Inner projections for two particles on a 3-sphere, with van der Waals repulsion

Two spin-½ fermions on the surface of a 3-sphere in ℝ⁴ have H = −½(∇₁² + ∇₂²) + V, with V = 30/r⁶ along the chord r, for unit radius. E is the lowest level of symmetry ³P°, whose states are functions of r times z₁ − z₂.

Bounds are rounded outwards (lower ones down, upper ones up). Gaps come from the printed numbers.

Write the state as f(r) times the free state with orbital momenta 0 and 1. On f, H = 3/2 + K + V, and means ⟨…⟩ have the weight r⁴(4 − r²)^(1/2) on [0, 2]. Here Krᵏ = ¼k(k + 6) rᵏ − k(k + 3) rᵏ⁻², so Kr = −4/r + (7/4)r and Kr² = −10 + 4r². Its levels are 0, 4, 10, … ⟨Krᵏ⟩ = 0 and ⟨r⟩ = μ = (512/105)/π ≈ 1.552140 give ⟨r⁻¹⟩ = (7/16)μ, ⟨r²⟩ = 5/2, ⟨r³⟩ = (8/3)μ, ⟨r⁴⟩ = 7, ⟨r⁵⟩ = (256/33)μ, ⟨r⁶⟩ = 21, ⟨r⁷⟩ = (10240/429)μ, ⟨r⁸⟩ = 66, ⟨r⁹⟩ = (32768/429)μ and ⟨r¹⁰⟩ = 429/2.

Schwarz's inequality gives V ≥ |g⟩⟨g|/⟨g²/V⟩ for any g. Choosing g = (K − ε)f makes this weaker repulsion solvable: it lifts as many of K's levels above ε as the quadratic form G = ⟨fg⟩ + ⟨g²/V⟩ has negative directions. Try f = 1, with Kf = 0 and 1/V = r⁶/30:
⟨r⁶f²⟩ = ⟨r⁶⟩ = 21.
So G = (7/10)ε² − ε, negative from 0 to 1.429. Hence E − 3/2 ≥ 1.428.

At ε = 2.087, one level must be lifted:
f = 1 − 0.18r − 1.3r²
g = 0.72/r + 10.913 + 0.06066r − 2.4869r²
⟨fg⟩ ≈ ⟨0.72/r + 10.7834 − 2.83968r − 16.684719r² + 0.368784r³ + 3.23297r⁴⟩ ≈ −10.68985
⟨g²/V⟩ ≈ ⟨0.01728r⁴ + 0.523824r⁵ + 3.9726973r⁶ − 0.075239028r⁷ − 1.80918r⁸ − 0.010057024r⁹ + 0.20615572r¹⁰⟩ ≈ 10.68958.
G ≈ −0.00027 < 0, so E − 3/2 ≥ 2.087. Bazley's projection on 1, 2, 4, 8 and 16 of K's eigenfunctions gives 1.428, 2.086, 2.1022, 2.11185 and 2.112014018.

Building f from the first n of 1, r, r², …, with Rayleigh–Ritz in r, r², r³, …, encloses E − 3/2. Gaps are relative to V's shift of this level, about 2.11.
n | lower | upper | gap | time
2 | 2.01 | 2.31 | 14% | 10 ms
3 | 2.087 | 2.155 | 3.2% | 10 ms
4 | 2.109 | 2.125 | 0.76% | 10 ms
6 | 2.1116 | 2.1131 | 0.071% | 20 ms
8 | 2.11191 | 2.11213 | 0.010% | 30 ms
12 | 2.1120123 | 2.1120215 | 0.00044% | 70 ms
16 | 2.11201401 | 2.11201423 | 1.0×10⁻⁵% | 0.11 s
24 | 2.11201410557 | 2.11201410603 | 2.2×10⁻⁸% | 0.27 s
So 3.61201410557 ≤ E ≤ 3.61201410603.